Anticommutation bounds for Ising bonds with mixed axes in a field on a polyhedron of 12 triangles and 1 hexagon

With Pauli matrices X, Y, Z on 10 sites, H is the sum of
−2XᵢXⱼ on i–j = 1–10, 3–8, 5–7, 7–8, 7–10, 8–10
−2ZᵢZⱼ on i–j = 2–10, 4–8, 6–7
−3YᵢYⱼ on i–j = 1–2, 1–6, 2–3, 2–8, 3–4, 4–5, 4–7, 5–6, 6–10, 7–9, 8–9, 9–10
−2Zᵢ on every site
Bound its lowest eigenvalue E₀.

Bounds, including those on the stars' eigenvalues, are rounded outwards (lower ones down, upper ones up). Percentages come from the printed bounds.

The 31 terms alone give E₀ ≥ −19×2 − 12×3 = −74. If strings P anticommute in pairs, (Σ cP)² = Σ c². Split H into such groups, and add up their minima:
  −2X₁X₁₀ − 2Z₂Z₁₀ − 3Y₉Y₁₀ ≥ −√17
  −2X₃X₈ − 2Z₄Z₈ − 3Y₂Y₈ ≥ −√17
  −2X₅X₇ − 3Y₄Y₅ − 2Z₅ ≥ −√17
  −2X₇X₈ − 2Z₆Z₇ − 3Y₇Y₉ ≥ −√17
  −2X₇X₁₀ − 3Y₄Y₇ − 2Z₇ ≥ −√17
  −2X₈X₁₀ − 3Y₆Y₁₀ − 2Z₁₀ ≥ −√17
  −3Y₁Y₂ − 2Z₂ ≥ −√13
  −3Y₁Y₆ − 2Z₁ ≥ −√13
  −3Y₂Y₃ − 2Z₃ ≥ −√13
  −3Y₃Y₄ − 2Z₄ ≥ −√13
  −3Y₅Y₆ − 2Z₆ ≥ −√13
  −3Y₈Y₉ − 2Z₉ ≥ −√13
  −2Z₈ ≥ −2
So E₀ ≥ −6×√17 − 6×√13 − 2 ≥ −48.372.

Halving some terms between two groups does better:
  −X₁X₁₀ − 1.5Y₁Y₂ − Z₁ ≥ −√4.25
  −X₁X₁₀ − 1.5Y₁Y₆ − Z₁ ≥ −√4.25
  −X₃X₈ − 2Z₄Z₈ − 3Y₃Y₄ ≥ −√14
  −X₃X₈ − 3Y₂Y₃ − 2Z₃ ≥ −√14
  −X₅X₇ − 2Z₆Z₇ − 3Y₇Y₉ ≥ −√14
  −X₅X₇ − 3Y₅Y₆ − 2Z₅ ≥ −√14
  −2X₇X₈ − 3Y₈Y₉ − 2Z₈ ≥ −√17
  −X₇X₁₀ − 3Y₄Y₇ − 2Z₇ ≥ −√14
  −X₇X₁₀ − 3Y₆Y₁₀ − 2Z₁₀ ≥ −√14
  −2X₈X₁₀ − 2Z₂Z₁₀ − 3Y₂Y₈ ≥ −√17
  −1.5Y₁Y₂ − 2Z₂ ≥ −2.5
  −1.5Y₁Y₆ − 2Z₆ ≥ −2.5
  −3Y₄Y₅ − 2Z₄ ≥ −√13
  −3Y₉Y₁₀ − 2Z₉ ≥ −√13
So E₀ ≥ −2×√4.25 − 6×√14 − 2×√17 − 2×2.5 − 2×√13 ≥ −47.031.

Or split H into stars, each with the field on a site and half of each of its bonds. Their lowest eigenvalues are at least −3.742 for {1,3,5}, −5.409 for {2,4,6}, −5.197 for {7,8,10} and −4.925 for {9}, so E₀ ≥ −47.969.

From above, take a stabilizer state with Y₁Y₂ = Y₁Y₆ = Y₂Y₃ = Y₂Y₈ = Y₃Y₄ = Y₄Y₅ = Y₄Y₇ = Y₆Y₁₀ = Y₇Y₉ = +1. Then Y₅Y₆ = Y₁Y₂·Y₁Y₆·Y₂Y₃·Y₃Y₄·Y₄Y₅ = +1, Y₈Y₉ = Y₂Y₃·Y₂Y₈·Y₃Y₄·Y₄Y₇·Y₇Y₉ = +1 and Y₉Y₁₀ = Y₁Y₂·Y₁Y₆·Y₂Y₃·Y₃Y₄·Y₄Y₇·Y₆Y₁₀·Y₇Y₉ = +1. The other 19 terms average 0, as each anticommutes with one of these (X₁X₁₀ with Y₁Y₂, X₃X₈ with Y₂Y₃, X₅X₇ with Y₄Y₅, X₇X₈ with Y₂Y₈, X₇X₁₀ with Y₄Y₇, X₈X₁₀ with Y₂Y₈, Z₂Z₁₀ with Y₁Y₂, Z₄Z₈ with Y₂Y₈, …). So E₀ ≤ −12×3 = −36.

Diagonalization certifies −40.88566 ≤ E₀ ≤ −40.88565. Relative to that upper bound, the groups are 15% off, the stars 17% and the stabilizer state 12%. A moment bound minimizes ⟨H⟩ requiring only ⟨O†O⟩ ≥ 0, for O in the span of 1 and:
  the 30 single Paulis (49 moments after symmetry): E₀ ≥ −54.761, 34% off
  the 31 terms, knowing only which anticommute (Lovász): E₀ ≥ −46.628, 14% off
  the terms, with their true products (134 moments): E₀ ≥ −45.352, 11% off
  + all strings on a site or bond (1125 moments, 1 s): E₀ ≥ −40.990, 0.26% off
  + products of touching terms (1691 moments, 3 s): E₀ ≥ −40.926, 0.099% off

Uncertified means of each type of term:
term | Lovász | last relaxation | a ground state
XX | 0.353 | 0.192 | 0.184
ZZ | 0.529 | 0.228 | 0.226
YY | 0.772 | 0.840 | 0.844
Z | 0.572 | 0.350 | 0.346